Free energy of a spin-1 Heisenberg cluster of six sites

Quantum spins a, b, c, d, e, f of size 1 have H = ΣJ S·S′ = 3 (a·f + b·f + c·f + d·f) + e·f. With ħ and Boltzmann's constant 1, bound F = −T ln Z at T = 4.

Bounds are rounded outwards (lower ones down, upper ones up), and the gaps between them come from the printed numbers.

There are 3⁶ = 729 states. With X = S(S + 1) = 2, the means mₙ of Hⁿ over them are m₁ = 0, m₂ = ΣJ²XX′/3 = (4×9×2² + 2²)/3 = 148/3 and, with no triangles, m₃ = −ΣJ³XX′/6 = −(4×27×2² + 2²)/6 = −218/3. Exact integer traces give the next ones as 16520/3, −70930/3, 830744, −5718902.

Adding angular momenta, 3 f·(a + b + c + d) ≥ −15 and e·f ≥ −2, so H ≥ −17. Parallel spins give the ceiling 13.

Z/729 is the mean over the spectrum of φ(x) = exp(−(1/4)x), whose derivatives alternate in sign. A Gauss, Radau or Lobatto rule replaces the spectrum by a few weighted nodes with the same first K moments. It fixes none, one or both of those two ends as nodes, and the others are the roots of an orthogonal polynomial. By Hermite's remainder it overestimates Z if it has a node at −17, and otherwise underestimates it.
K = 2: Radau gives (148/1015) φ(−17) + (867/1015) φ(148/51) ≈ 10.222 + 0.414, so F ≥ −35.824.
   Radau gives (507/655) φ(−148/39) + (148/655) φ(13) ≈ 1.9989 + 0.0088, so F ≤ −29.154.
K = 3: Lobatto gives 0.08171 φ(−17) + 0.7685 φ(−374/515) + 0.1498 φ(13) ≈ 5.728 + 0.921 + 0.006, so F ≥ −33.949.
   Gauss, from the roots of 222x² + 327x − 10952, gives 0.4479 φ(−7.799) + 0.5521 φ(6.326) ≈ 3.147 + 0.114, so F ≤ −31.094.
K = 4: Radau, from the roots of 1537x² − 5055x − 54586, gives 0.044663 φ(−17) + 0.54332 φ(−4.5377) + 0.4120 φ(7.827) ≈ 3.1311 + 1.6894 + 0.0582, so F ≥ −32.707.
   Radau, from the roots of 30817x² + 218895x − 861886, gives 0.29440 φ(−9.9219) + 0.6140 φ(2.819) + 0.09155 φ(13) ≈ 3.5172 + 0.3035 + 0.0035, so F ≤ −31.732.
K = 5: Lobatto, from the roots of 360251x² + 663895x − 11451622, gives 0.030966 φ(−17) + 0.40733 φ(−6.634) + 0.49624 φ(4.791) + 0.065463 φ(13) ≈ 2.171 + 2.139 + 0.150 + 0.003, so F ≥ −32.350.
   Gauss, from the roots of x³ + 4.0282758x² − 105.68808x − 126.06161, gives 0.17017793 φ(−11.974947) + 0.5376544 φ(−1.156431) + 0.29217 φ(9.1031) ≈ 3.39677 + 0.71790 + 0.03001, so F ≤ −32.053.
K = 6: Radau, from the roots of x³ − 1.6363x² − 87.058x + 75.112, gives 0.020434 φ(−17) + 0.2598 φ(−8.984) + 0.48798 φ(0.85621) + 0.2318 φ(9.764) ≈ 1.4325 + 2.4551 + 0.3939 + 0.0202, so F ≥ −32.203.
   Radau, from the roots of x³ + 9.5545x² − 66.435x − 280.62, gives 0.1206657 φ(−13.00388) + 0.46259 φ(−3.2305) + 0.3725 φ(6.680) + 0.04426 φ(13) ≈ 3.1150 + 1.0374 + 0.0701 + 0.0017, so F ≤ −32.130.

Twenty traces took 0.2 s. Gaps are relative to −T ln 729 − F, which is 5.79 at the last row's midpoint, and K = 11 is skipped.
K | F ≥ | F ≤ | gap
6 | −32.203 | −32.130 | 1.3%
7 | −32.164 | −32.147 | 0.29%
8 | −32.1563 | −32.1531 | 0.055%
9 | −32.15495 | −32.15437 | 0.010%
10 | −32.154686 | −32.154589 | 0.0017%
12 | −32.1546184 | −32.1546165 | 3.3×10⁻⁵%
For the lower bound at K = 6, the bond-by-bond floor −26 gives −32.340, and the floor −15.85 from a certified diagonalization gives −32.188.

Lieb's coherent-state bounds put Z/729 between those of classical spins of lengths S and S + 1. On this tree they are products of sinh(u)/u over bonds, where u is |J|/T times the two lengths. The shorter spins have u = 3/4 (×4), 1/4 and the longer ones 3 (×4), 1, so −46.31 ≤ F ≤ −27.88.

The susceptibility has χT = tr M²e^(−H/T)/Z, with M = ΣSᶻ. The same rules bound that trace, on the spectrum weighted by M², and it is divided by the opposite bound on Z. The mean of M² over all states is ΣX/3 = 4, that of M²H is (2/9)ΣJXX′ = 104/9, and higher powers of H give 2332/9, 8056/9, 285980/9, 111208/3. With K = 12:
T | F ≥ | F ≤ | χT ≥ | χT ≤
16 | −107.037 | −107.036 | 3.415 | 3.416
8 | −55.850 | −55.849 | 3.136 | 3.137
4 | −32.155 | −32.154 | 3.285 | 3.286
2 | −22.292 | −22.291 | 4.303 | 4.308
1 | −18.51 | −18.44 | 5.27 | 5.85